Random pinning in a harmonic face-centred cubic lattice: the zero-point energy

Atoms of mass 1 on the infinite face-centred cubic lattice have one displacement x each. A site has 12 neighbours. A bond costs ½K(x_i − x_j)², with K = 1, and each site has a tether 2x². Independently, with probability 1/5, each tether has its stiffness multiplied by 4.
Bound the quantum ground-state energy per atom, e, with ħ = 1.

Bounds and ranges, including those in percent, are rounded outwards (lower ends down, upper ends up). Gaps and other percentages come from the printed bounds.

Let ξ = 1 or 4 be the factor on a tether's stiffness, so that ξ_k = ⟨ξᵏ⟩ = 1.6, 4, 13.6, 52. With D the force-constant matrix in mass-weighted coordinates, e = ½ tr √D per atom. This is 1.985740 to 1.985741 if every ξ = 1, and 2.640212 to 2.640213 if every ξ = 4. It is jointly concave in the ξ's and, as a trace norm, jointly convex in their square roots. By Jensen's inequality, the uniform crystal with ξ = 1.6 gives e ≤ 2.1337, and that with ξ = 1.44 = ⟨√ξ⟩² gives e ≥ 2.0952. Raising one ξ lowers D^(−1/2), and with it the slope of e in any other, so e is also concave in the probability. Two pure domains thus give e ≥ 4/5 × 1.985740 + 1/5 × 2.640212 ≥ 2.1166.

At most μ₀ = 1 mode per atom can have ω > 0. The moments μ_k = tr Dᵏ per atom are sums over closed walks on the atoms. Staying has the weight (12 + 4ξ)/m, and stepping along a bond −K/m. Using one tether j times brings a factor ξ_j:
μ₁ = 12 + 4ξ₁ = 18.4
μ₂ = 156 + 96ξ₁ + 16ξ₂ = 373.6
μ₃ = 2112 + 1872ξ₁ + 576ξ₂ + 64ξ₃ = 8281.6
μ₄ = 29340 + 33792ξ₁ + 14592ξ₂ + 384ξ₁² + 3072ξ₃ + 256ξ₄ = 197849.44

Now 2e sums ω over the modes, and μ_k sums ω²ᵏ. By Hölder's inequality, e ≤ ½√(μ₀μ₁) ≤ 2.1448 and e ≥ ½√(μ₁³/μ₂) ≥ 2.0417. Polynomials that are nonnegative for ω ≥ 0 and have no odd power beyond ω, summed over the modes, do better:
(ω − 4)²(ω − 5)²(ω² + 18ω + 101) = ω⁶ − 102ω⁴ + 6141ω² − 29160ω + 40400 ≥ 0, so 58320e ≤ 40400μ₀ + 6141μ₁ − 102μ₂ + μ₃, or e ≤ 2.1189.
ω(ω − 4)²(ω − 5)²(101ω³ + 1818ω² + 11821ω + 29160) = 101ω⁸ − 8682ω⁶ + 291381ω⁴ − 5769200ω² + 11664000ω ≥ 0, so 23328000e ≥ 5769200μ₁ − 291381μ₂ + 8682μ₃ − 101μ₄, or e ≥ 2.1095.

Such polynomials with n double roots need the moments up to μ_2n, and the best roots are Gauss nodes. The moments are exact, from an expansion in the fluctuations of ξ with the listed number of terms.
n | μ_2n/μ_(2n−1) | terms | e ≥ | e ≤ | gap/upper bound | seconds from n − 1 to n
2 | 23.9 | 80 | 2.1107 | 2.1186 | 0.37% | 0.004
3 | 26.5 | 412 | 2.11643 | 2.11720 | 0.036% | 0.008
4 | 28.0 | 2084 | 2.116978 | 2.117121 | 0.0068% | 0.02
5 | 28.7 | 10228 | 2.117092 | 2.117111 | 0.00090% | 0.09
6 | 29.0 | 49476 | 2.117106 | 2.117110 | 0.00019% | 0.6
In all, 2.117106 ≤ e ≤ 2.117110.

The random mixture lies 0.022% to 0.023% above two pure domains. At other probabilities, with n = 7:
probability | μ₁ | μ₂ | e ≥ | e ≤ | excess over domains
0.1 | 17.2 | 320.8 | 2.051458 | 2.051460 | 0.013% to 0.014%
0.25 | 19 | 400 | 2.149908 | 2.149910 | 0.025% to 0.026%
0.5 | 22 | 532 | 2.313681 | 2.313682 | 0.030% to 0.031%
0.75 | 25 | 664 | 2.477103 | 2.477104 | 0.020% to 0.021%
0.9 | 26.8 | 743.2 | 2.575004 | 2.575005 | 0.009% to 0.010%